Density inequalities against level counting for No

In atomic units and in the continuum, 102 electrons around a fixed charge 102 have H = Σ (pᵢ²/2 − 102/rᵢ) + Σ 1/rᵢⱼ, with 5151 pairs. Bound the lowest energy E.

Final and intermediate bounds are rounded outwards (lower ones down, upper ones up) unless marked ≈, with the constant K rounded down. Gaps come from the printed bounds.

1. No repulsion. The kinetic energy at density ρ is at least K∫ρ^(5/3) (Lieb–Thirring), with K = 2.23 (Frank, Hundertmark, Jex and Nam), and Kρ^(5/3) − Wρ ≥ −cW₊^(5/2) with c = 0.4(0.6/K)^(3/2). Here c ≤ 0.0559. Write 102/r = W + 102/0.44, so that W > 0 only for r < 0.44 and ∫W₊^(5/2) = (5π²/4)·102^(5/2)·√0.44 ≤ 859900. Then E ≥ −0.0559·859900 − 102·102/0.44 ≥ −71720.

2. Screening. By Lieb and Oxford, Σ 1/rᵢⱼ averages at least the Hartree energy D less 1.68∫ρ^(4/3). Since 1.68ρ^(4/3) ≤ 0.05ρ^(5/3) + 0.84²ρ/0.05, that costs 0.84²·102/0.05 ≤ 1440 and leaves K = 2.18, with c ≤ 0.0578. By convexity D ≥ ∫ρu/r − ½∫u′²dr for any u(r) with u(0) = 0.
Take u = 102 − 102(1 − x)² for x = r/0.4 below 1, and u = 102 beyond. Then (102 − u)/r = W, with W = 102(1 − x)²/r inside and W = 0 outside.
½∫u′²dr = (102²·4/3)/0.8 = 17340 and ∫W₊^(5/2) = 4π·(512/693)·102^(5/2)·√0.4 ≤ 617000, so
E ≥ −0.0578·617000 − 17340 − 1440 ≥ −54450.
With u = 102 − 102e^(−6.5r) the potential left over has rW = 102e^(−6.5r).
½∫u′²dr = 102²·6.5/4 ≤ 16910 and ∫W₊^(5/2) = 4π·102^(5/2)·√(π/16.25) ≤ 580600, so
E ≥ −0.0578·580600 − 16910 − 1440 ≥ −51910.

3. Counting levels instead. Without repulsion the electrons fill the shells −5202/n² as 2, 8, 18, 32, 42, and E ≥ −5202·(2 + 8/4 + 18/9 + 32/16 + 42/25) ≥ −50360.

4. A trial state. For this bound, take the filling 1s² 2p⁶ 2s² 3d¹⁰ 3s² 3p⁶ 4f¹⁴ 4s² 4p⁶ 4d¹⁰ 5g¹⁸ 5s² 5p⁶ 5d¹⁰ 5f⁶, which needn't be the atom's own. Average over determinants and drop exchange. By Newton's theorem each pair repels by at most ⟨1/r⟩ of its later member, so each subshell sees a point charge Z* and can be hydrogenic. Within a nodeless one there is a further factor 1 − C(4n, 2n)/16ⁿ, at most 5/8 for 1s, 0.73 for 2p, 0.78 for 3d, 0.81 for 4f and 0.83 for 5g. Some combination of hydrogenic 4f and 5f is orthogonal to the 4f already chosen, and serves as 5f with energy at most −Z*²/50; likewise for 2s, 3s, 3p, 4s, 4p, 4d, 5s, 5p and 5d.
1s²: Z* = 102 − 5/16 = 101.6875, energy −2·101.6875²/2 ≤ −10340
2p⁶: Z* = 102 − 2 − 2.5·0.73 = 98.175, energy −6·98.175²/8 ≤ −7228
2s²: Z* = 102 − 8 − 0.5 = 93.5, energy −2·93.5²/8 ≤ −2185
3d¹⁰: Z* = 102 − 10 − 4.5·0.78 = 88.49, energy −10·88.49²/18 ≤ −4350
3s²: Z* = 102 − 20 − 0.5 = 81.5, energy −2·81.5²/18 ≤ −738
3p⁶: Z* = 102 − 22 − 2.5 = 77.5, energy −6·77.5²/18 ≤ −2002
4f¹⁴: Z* = 102 − 28 − 6.5·0.81 = 68.735, energy −14·68.735²/32 ≤ −2066
4s²: Z* = 102 − 42 − 0.5 = 59.5, energy −2·59.5²/32 ≤ −221
4p⁶: Z* = 102 − 44 − 2.5 = 55.5, energy −6·55.5²/32 ≤ −577
4d¹⁰: Z* = 102 − 50 − 4.5 = 47.5, energy −10·47.5²/32 ≤ −705
5g¹⁸: Z* = 102 − 60 − 8.5·0.83 = 34.945, energy −18·34.945²/50 ≤ −439
5s²: Z* = 102 − 78 − 0.5 = 23.5, energy −2·23.5²/50 ≤ −22
5p⁶: Z* = 102 − 80 − 2.5 = 19.5, energy −6·19.5²/50 ≤ −45
5d¹⁰: Z* = 102 − 86 − 4.5 = 11.5, energy −10·11.5²/50 ≤ −26
5f⁶: Z* = 102 − 96 − 2.5 = 3.5, energy −6·3.5²/50 ≤ −1.4
The sum is −30945.4, and rounding up, E ≤ −30940.

Result: −50360 ≤ E ≤ −30940. Relative to the trial state's total binding, 30940, the gaps are 132% (Lieb–Thirring), 76.0% (quadratic screening), 67.8% (exponential screening) and 62.8% (bare shells). A numerical mean field gives −32790 (uncertified), 17570 above the lower bound and 1850 below the upper. Steps 1 and 3 bound the same operator, and step 1 is 21360 lower. With its radius retuned it scales as 1/K, so the semiclassical K = 2.871 would give −71720·2.23/2.871 ≈ −55700. Screening wins back 19810, which is less than that loss of 21360.